A lower bound worked in full for HSCHO, (4e, 4o)

The model geometry is planar Cs, with these bond lengths in Å: C–O 1.20; C–S 1.78; C–H1 1.11; S–H2 1.35. Angles: O–C–S 126°, H1–C–S 110°, H2–S–C 94°. Dihedral: O–C–S–H2 0°. H is the Coulomb Hamiltonian of 4 electrons in the 4 natural orbitals of a ¹A′ CASSCF/cc-pVDZ solution, with 14 inner orbitals (12 a′, 2 a″) kept full.

Orbitals (Cs labels; main atomic weights):
1 (a′): σ(S–H2); S 3p 55%, H2 1s 41%
2 (a″): π(C–O); O 2p 65%, C 2p 32%
3 (a″): π*(C–O); C 2p 58%, O 2p 33%
4 (a′): σ*(S–H2); H2 1s 51%, S 3p 38%

With E_pq = Σ_σ a†_pσ a_qσ, and leaving out the constant energy of the nuclei and inner orbitals, H = Σ h_pq E_pq + ½ Σ (pq|rs)(E_pq E_rs − δ_qr E_ps). The integrals below, rounded to whole millihartrees (mEh), define this finite model, whose lower bounds say nothing about the continuum. Those not related to them by permutation symmetry are zero.
h₁₁ = −1606, h₂₂ = −1556, h₃₃ = −1135, h₄₄ = −947, h₁₄ = −51, h₂₃ = −82
(11|11) = 562, (22|22) = 583, (33|33) = 569, (44|44) = 590, (11|22) = 217, (11|33) = 233, (11|44) = 554, (22|33) = 554, (22|44) = 213, (33|44) = 229
(12|12) = 1, (13|13) = 1, (14|14) = 147, (23|23) = 176, (34|34) = 1
(11|14) = 66, (11|23) = −23, (12|13) = −1, (13|34) = −1, (14|22) = −6, (14|23) = 12, (14|33) = −15, (14|44) = 91, (22|23) = 117, (23|33) = 71, (23|44) = −23, (24|34) = −1

Enclose its lowest singlet energy E by a trial state and a certificate short enough to check.

Energy bounds are rounded outwards (lower ones down, upper ones up), and floors on eigenvalues and the certificate's constant are rounded down. Gaps come from the printed energies.

The determinant Φ with occupations |2200⟩ has E₀ = 2h₁₁ + 2h₂₂ + (11|11) + (22|22) + 4(11|22) − 2(12|12) = −4313. These orthogonal functions have its spin:
E₃₂²Φ/2, with coupling to Φ (23|23) = 176, lies −2h₂₂ + 2h₃₃ − (22|22) + (33|33) − 4(11|22) + 4(11|33) + 2(12|12) − 2(13|13) = 892 above it
E₄₁²Φ/2, with coupling to Φ (14|14) = 147, lies −2h₁₁ + 2h₄₄ − (11|11) + (44|44) − 4(11|22) + 4(22|44) + 2(12|12) = 1332 above it
E₃₁²E₄₂²Φ/4, with coupling to Φ 0
On Φ and these, H − E₀ has the lower triangle [0; 176, 892; 147, 0, 1332; 0, 147, 176, 2222]. The coefficients 1, −0.19, −0.11, 0.02 give E ≤ −4313 − 51.9044/1.0486 ≤ −4362.49. Full CI, which is numerically exact, gives E ≤ −4362.716, so the correlation energy E₀ − E is 49.716 mEh.

On 4 electrons, H is a sum over pairs of K = (h + h′)/3 + v, where h and h′ act on the pair's two electrons and v is their repulsion. A singlet has on average 3 singlet and 3 triplet pairs. Each costs at least K's lowest eigenvalue for its spin (the D condition). The normalized pair 11 has 2×(−1606)/3 + 562 = −508.7, and 12 has (−1606 − 1556)/3 + 217 ± 1. Here are K's blocks, as rounded lower triangles, each with a floor on its eigenvalues that was proved by exact elimination.
Singlet 11, 14, 22, 23, 33, 44: [−508.7; 69.3, −150.0; 1.0, 0, −454.3; −1.4, 0, 126.8, −167.0; 1.0, −1.4, 176.0, 61.8, −187.7; 147.0, 104.7, 0, −1.4, 1.0, −41.3] ≥ −562.1
Singlet 12, 13, 24, 34: [−836.0; −51.3, −679.7; −23.0, 12.0, −621.3; 12.0, −33.0, −51.3, −464.0] ≥ −852.9
Triplet 12, 13, 24, 34: [−838.0; −49.3, −681.7; 23.0, −12.0, −621.3; −12.0, 31.0, −49.3, −466.0] ≥ −853.8
Triplet 14: −444.0
Triplet 23: −519.0
So E ≥ −3×852.9 − 3×853.8 = −5120.1, a gap of 1523% of the correlation energy.

Holes give the Q condition. The full shell has the Fock elements F₁₁ = −1606 + 562 + 2×217 − 1 + 2×233 − 1 + 2×554 − 147 = 815, F₂₂ = −1556 + 583 + 2×217 − 1 + 2×554 − 176 + 2×213 = 818, F₃₃ = −1135 + 569 + 2×233 − 1 + 2×554 − 176 + 2×229 − 1 = 1288, F₄₄ = −947 + 590 + 2×554 − 147 + 2×213 + 2×229 − 1 = 1487, F₁₄ = 65 and F₂₃ = 16, and the energy tr(h + F) = −836. Its 4 holes have −F for h and the same repulsion, and form 3 singlet and 3 triplet pairs.
Singlet 11, 14, 22, 23, 33, 44: [18.7; 62.7, −66.3; 1.0, 0, 37.7; −1.4, 0, 157.9, 28.0; 1.0, −1.4, 176.0, 92.9, −289.7; 147.0, 98.1, 0, −1.4, 1.0, −401.3] ≥ −462.4
Singlet 12, 13, 24, 34: [−326.3; −29.3, −467.0; −27.7, 12.0, −555.3; 12.0, −37.7, −29.3, −695.0] ≥ −706.0
Triplet 12, 13, 24, 34: [−328.3; −27.3, −469.0; 27.7, −12.0, −555.3; −12.0, 35.7, −27.3, −697.0] ≥ −706.8
Triplet 14: at least −360.4
Triplet 23: −324.0
So E ≥ −836 − 3×706.0 − 3×706.8 = −5074.4, a gap of 1431%.

Subtracting squares first does better. Let γ_pq = ⟨E_pq⟩ and Γ_pq,rs = Σ_στ ⟨a†_pσ a†_qτ a_sτ a_rσ⟩ = Γ_qp,sr = Γ_rs,pq in a real state, so that ⟨H⟩ = Σ h_pq γ_pq + ½ Σ (pr|qs) Γ_pq,rs. ‖B‖² is ⟨B†B⟩ summed over any spin components, P†_pq = a†_p↑a†_q↓ + a†_q↑a†_p↓ (one term if p = q), and T†_pq creates a normalized triplet pair.
s₁ = ‖P†₂₂ + 0.33P†₂₃ + 0.19P†₃₃‖² = 1.2539 − 1.1089γ₂₂ − 0.145γ₃₃ − 0.7854γ₂₃ + 0.5Γ₂₂,₂₂ + 0.1089Γ₂₃,₂₃ + 0.1089Γ₂₃,₃₂ + 0.01805Γ₃₃,₃₃ + 0.66Γ₂₂,₂₃ + 0.19Γ₂₂,₃₃ + 0.1254Γ₂₃,₃₃
s₂ = ‖P†₁₁ + 0.55P†₁₄ + 0.11P†₄₄‖² = 1.6171 − 1.3025γ₁₁ − 0.3146γ₄₄ − 1.221γ₁₄ + 0.5Γ₁₁,₁₁ + 0.3025Γ₁₄,₁₄ + 0.3025Γ₁₄,₄₁ + 0.00605Γ₄₄,₄₄ + 1.1Γ₁₁,₁₄ + 0.11Γ₁₁,₄₄ + 0.121Γ₁₄,₄₄
s₃ = ‖P†₁₁ + 0.11P†₄₄ − 0.02P†₃₃‖² = 1.0125 − γ₁₁ − 0.0004γ₃₃ − 0.0121γ₄₄ + 0.5Γ₁₁,₁₁ + 0.0002Γ₃₃,₃₃ + 0.00605Γ₄₄,₄₄ − 0.02Γ₁₁,₃₃ + 0.11Γ₁₁,₄₄ − 0.0022Γ₃₃,₄₄
s₄ = ‖E₁₄ + 0.11E₄₁ + 0.03E₃₂ − 0.03E₃₃‖² = 0.0121γ₁₁ + 0.0009γ₂₂ + 0.0009γ₃₃ + γ₄₄ − 0.0018γ₂₃ + 1.0121Γ₁₄,₄₁ + 0.0009Γ₂₃,₃₂ + 0.0009Γ₃₃,₃₃ + 0.22Γ₁₁,₄₄ + 0.06Γ₁₂,₄₃ + 0.0066Γ₁₃,₄₂ − 0.0666Γ₁₃,₄₃ − 0.0018Γ₂₃,₃₃
s₅ = ‖T†₁₄‖² = 3 − 1.5γ₁₁ − 1.5γ₄₄ + 0.5Γ₁₄,₁₄ − 0.5Γ₁₄,₄₁
s₆ = ‖E₂₃ + 0.2E₃₂ + 0.11E₁₄‖² = 0.04γ₂₂ + γ₃₃ + 0.0121γ₄₄ + 0.0121Γ₁₄,₄₁ + 1.04Γ₂₃,₃₂ + 0.044Γ₁₂,₄₃ + 0.22Γ₁₃,₄₂ + 0.4Γ₂₂,₃₃

In ⟨H⟩ − 377.8s₁ − 112.4s₂ − 202.6s₃ − 333s₄ − 29.6s₅ − 95s₆, these coefficients change:
constant: −1.2539×377.8 − 1.6171×112.4 − 1.0125×202.6 − 3×29.6 ≥ −949.42
γ₁₁: −1606 + 1.3025×112.4 + 202.6 − 0.0121×333 + 1.5×29.6 ≈ −1216.63
γ₂₂: −1556 + 1.1089×377.8 − 0.0009×333 − 0.04×95 ≈ −1141.16
γ₃₃: −1135 + 0.145×377.8 + 0.0004×202.6 − 0.0009×333 − 95 ≈ −1175.44
γ₄₄: −947 + 0.3146×112.4 + 0.0121×202.6 − 333 + 1.5×29.6 − 0.0121×95 ≈ −1198.94
γ₁₄: −102 + 1.221×112.4 ≈ 35.24
γ₂₃: −164 + 0.7854×377.8 + 0.0018×333 ≈ 133.32
Γ₁₁,₁₁: 281 − 0.5×112.4 − 0.5×202.6 = 123.5
Γ₁₄,₁₄: 554 − 0.3025×112.4 − 0.5×29.6 ≈ 505.2
Γ₁₄,₄₁: 147 − 0.3025×112.4 − 1.0121×333 + 0.5×29.6 − 0.0121×95 ≈ −210.38
Γ₂₂,₂₂: 291.5 − 0.5×377.8 = 102.6
Γ₂₃,₂₃: 554 − 0.1089×377.8 ≈ 512.86
Γ₂₃,₃₂: 176 − 0.1089×377.8 − 0.0009×333 − 1.04×95 ≈ 35.76
Γ₃₃,₃₃: 284.5 − 0.01805×377.8 − 0.0002×202.6 − 0.0009×333 ≈ 277.34
Γ₄₄,₄₄: 295 − 0.00605×112.4 − 0.00605×202.6 ≈ 293.09
Γ₁₁,₁₄: 132 − 1.1×112.4 = 8.36
Γ₁₁,₃₃: 1 + 0.02×202.6 ≈ 5.05
Γ₁₁,₄₄: 147 − 0.11×112.4 − 0.11×202.6 − 0.22×333 = 39.09
Γ₁₂,₄₃: 24 − 0.06×333 − 0.044×95 = −0.16
Γ₁₃,₄₂: 24 − 0.0066×333 − 0.22×95 ≈ 0.9
Γ₁₃,₄₃: −30 + 0.0666×333 ≈ −7.82
Γ₁₄,₄₄: 182 − 0.121×112.4 ≈ 168.4
Γ₂₂,₂₃: 234 − 0.66×377.8 ≈ −15.35
Γ₂₂,₃₃: 176 − 0.19×377.8 − 0.4×95 ≈ 66.22
Γ₂₃,₃₃: 142 − 0.1254×377.8 + 0.0018×333 ≈ 95.22
Γ₃₃,₄₄: 1 + 0.0022×202.6 ≈ 1.45
Sharing each, unrounded, among its equal moments gives new integrals, and a new K.
Singlet 11, 14, 22, 23, 33, 44: [−564.09; 14.22, −510.37; 1.00, 0, −555.57; −1.41, 0, 20.57, −223.58; 5.05, −1.41, 66.22, 98.76, −228.94; 39.09, 127.38, 0, −1.41, 1.45, −213.10] ≥ −568.55
Singlet 12, 13, 24, 34: [−567.93; −1.78, −563.36; −0.13, 0.45, −567.03; −0.08, 0.96, −1.78, −561.46] ≥ −568.56
Triplet 12, 13, 24, 34: [−569.93; 0.22, −565.36; 0.13, −0.45, −567.03; 0.08, −2.96, 0.22, −563.46] ≥ −569.96
Triplet 14: at least −89.61
Triplet 23: at least −295.10
So E ≥ −949.42 − 3×568.56 − 3×569.96 = −4364.98, a gap of 4.6%, and with the short trial state −4364.98 ≤ E ≤ −4362.49.

What each square buys, with the weights optimized afresh each time:
square | E ≥ with those up to it | E ≥ with all but it
s₁ | −4650 | −4503.2
s₂ | −4419.9 | −4399.5
s₃ | −4391.0 | −4417.8
s₄ | −4374.3 | −4377.1
s₅ | −4370.7 | −4374.3
s₆ | −4365.0 | −4370.7

A semidefinite program over all squares of aa, a†a† and a†a (DQG) certifies −4362.761 (a gap of 0.091%, in 0.02 s). Adding T1 and T2′, the sums of two squares of cubic operators whose three-electron terms cancel, gives −4362.717 (within 0.002 mEh).